Electron capture from hydrogen (n = 2) into P¹⁴⁺ (n = 18)

An electron in ℝ³ has H = −½Δ − 15/r_A − 1/r_B in atomic units, with A and B fixed R apart. In ξ = (r_A+r_B)/R and η = (r_B−r_A)/R, the level 18vσ of PH¹⁵⁺ has axial angular momentum m = 0, one node in ξ and 16 nodes in η, and 19wσ has one more in η (the names are those of the united atom). How close do their energies E come for 50 ≤ R ≤ 60?

Bounds are rounded outwards (lower ones down, upper ones up). Percentages and the tables' bounds on the gap come from the printed numbers.

A's n = 18 parabolic state with n₁ = 1, n₂ = 16 has E ≈ −25/72 − 1/R − 27/R² − 739.4/R³, and B's n = 2 state with n₂ = 0 has E ≈ −1/8 − 15/R + 45/R² − 90/R³. To order 1/R these uncertified curves meet at 14/(2/9) = 63.0, and with all their terms at 56.3. Their combinations have 16 + 0 = 16 or 17 nodes in η.

With E = −2p²/R², 2r_Ar_B(H−E) is the sum of X = −∂(ξ²−1)∂ + p²(ξ²−1) − 16Rξ on ξ > 1 and Y = −∂(1−η²)∂ + p²(1−η²) − 14Rη on |η| < 1. Both levels use X's second eigenvalue α, with Y's 17th or 18th β. Those never coincide, so 18vσ and 19wσ can't cross. As α + β grows with p and vanishes at a level, the level is above a trial energy exactly when α + β > 0 there. On Laguerre and Legendre series, X and Y are diagonal plus a sum of squares. Dropping the squares beyond a cut gives exact floors under α and β, and zeroing the coefficients beyond it gives ceilings.
At R = 55.49 and p = 24.28, 18vσ has α ≤ −802.97 and β ≤ 802.90, so α + β ≤ −0.07, and 19wσ has α ≥ −803.0 and β ≥ 803.2, so α + β ≥ 0.2. In Y, 589.5(1−η²) − 776.9η crests at η = −0.66 with the value 845.5, 42.6 above 18vσ's β ≈ 802.9, so the electron has to tunnel from B to A.

At 55.49, cuts at N Laguerre and L Legendre terms give:
N | L | 18vσ | 19wσ | apart by at least | time
3 | 33 | [−0.766, −0.375] | [−0.664, −0.345] | overlap | 40 ms
4 | 36 | [−0.523, −0.382] | [−0.478, −0.364] | overlap | 40 ms
5 | 39 | [−0.429, −0.382] | [−0.390, −0.376] | overlap | 40 ms
5 | 42 | [−0.3860, −0.3828] | [−0.3856, −0.3820] | overlap | 40 ms
6 | 46 | [−0.383053, −0.383009] | [−0.382597, −0.382551] | 0.000412 | 50 ms
7 | 50 | [−0.383015, −0.383013] | [−0.382557, −0.382555] | 0.000456 | 50 ms

From 50 to 60 the two trade places. The last column has each one's probability (uncertified) of being on B's side of the crest in Y's potential.
R | 18vσ | 19wσ | gap ≤ | on B
50 | [−0.411, −0.410] | [−0.393, −0.392] | 0.019 | 0.99, 0.02
55.2 | [−0.3842, −0.3841] | [−0.3832, −0.3831] | 0.0011 | 0.93, 0.07
55.4 | [−0.38332, −0.38331] | [−0.38278, −0.38277] | 0.00055 | 0.74, 0.26
55.49 | [−0.3830135, −0.3830134] | [−0.3825560, −0.3825559] | 0.000458 | 0.47, 0.53
55.6 | [−0.38276, −0.38275] | [−0.38218, −0.38217] | 0.00059 | 0.18, 0.82
55.8 | [−0.3825, −0.3824] | [−0.3814, −0.3813] | 0.0012 | 0.04, 0.96
60 | [−0.378, −0.377] | [−0.365, −0.364] | 0.014 | <0.01, >0.99

A table says nothing between its rows, but the product RE falls as R grows, by the virial theorem. So on a stretch [x, y] the gap is at least (y × 19wσ's floor at y − x × 18vσ's ceiling at x)/y. For instance,
on [58, 60], (58×0.379 − 60×0.365)/60 ≥ 0.00136;
on [57, 58], (57×0.3809 − 58×0.3721)/58 ≥ 0.00223;
on [56.36, 57], (56.36×0.3817 − 57×0.3762)/57 ≥ 0.00121;
on [55.503, 55.535], (55.503×0.38297 − 55.535×0.38242)/55.535 ≥ 0.000329;
on [55.473, 55.503], (55.473×0.38306 − 55.503×0.38252)/55.503 ≥ 0.000332;
on [55.44, 55.473], (55.44×0.38317 − 55.473×0.38261)/55.473 ≥ 0.000332;
on [52.5, 53.97], (52.5×0.3969 − 53.97×0.385)/53.97 ≥ 0.00108;
on [50, 52.5], (50×0.41 − 52.5×0.3873)/52.5 ≥ 0.00317.
20 stretches prove a gap of at least 0.000300, 34 stretches (1.9 s) prove 0.000420, and 66 stretches (3.5 s) prove 0.000450. So the least gap is in [0.000450, 0.000458], which fixes it to 1.8%; its top end is 0.37% of hydrogen's n = 2 binding energy.

The slopes of the two series differ by 14/R² − 144/R³ − 1948/R⁴ = 0.00350 at R = 55.5. With that, Landau–Zener theory (no bound) gives even odds of capture in one passage at the radial speed π(0.000458)²/(2 ln 2 × 0.00350) = 0.00014.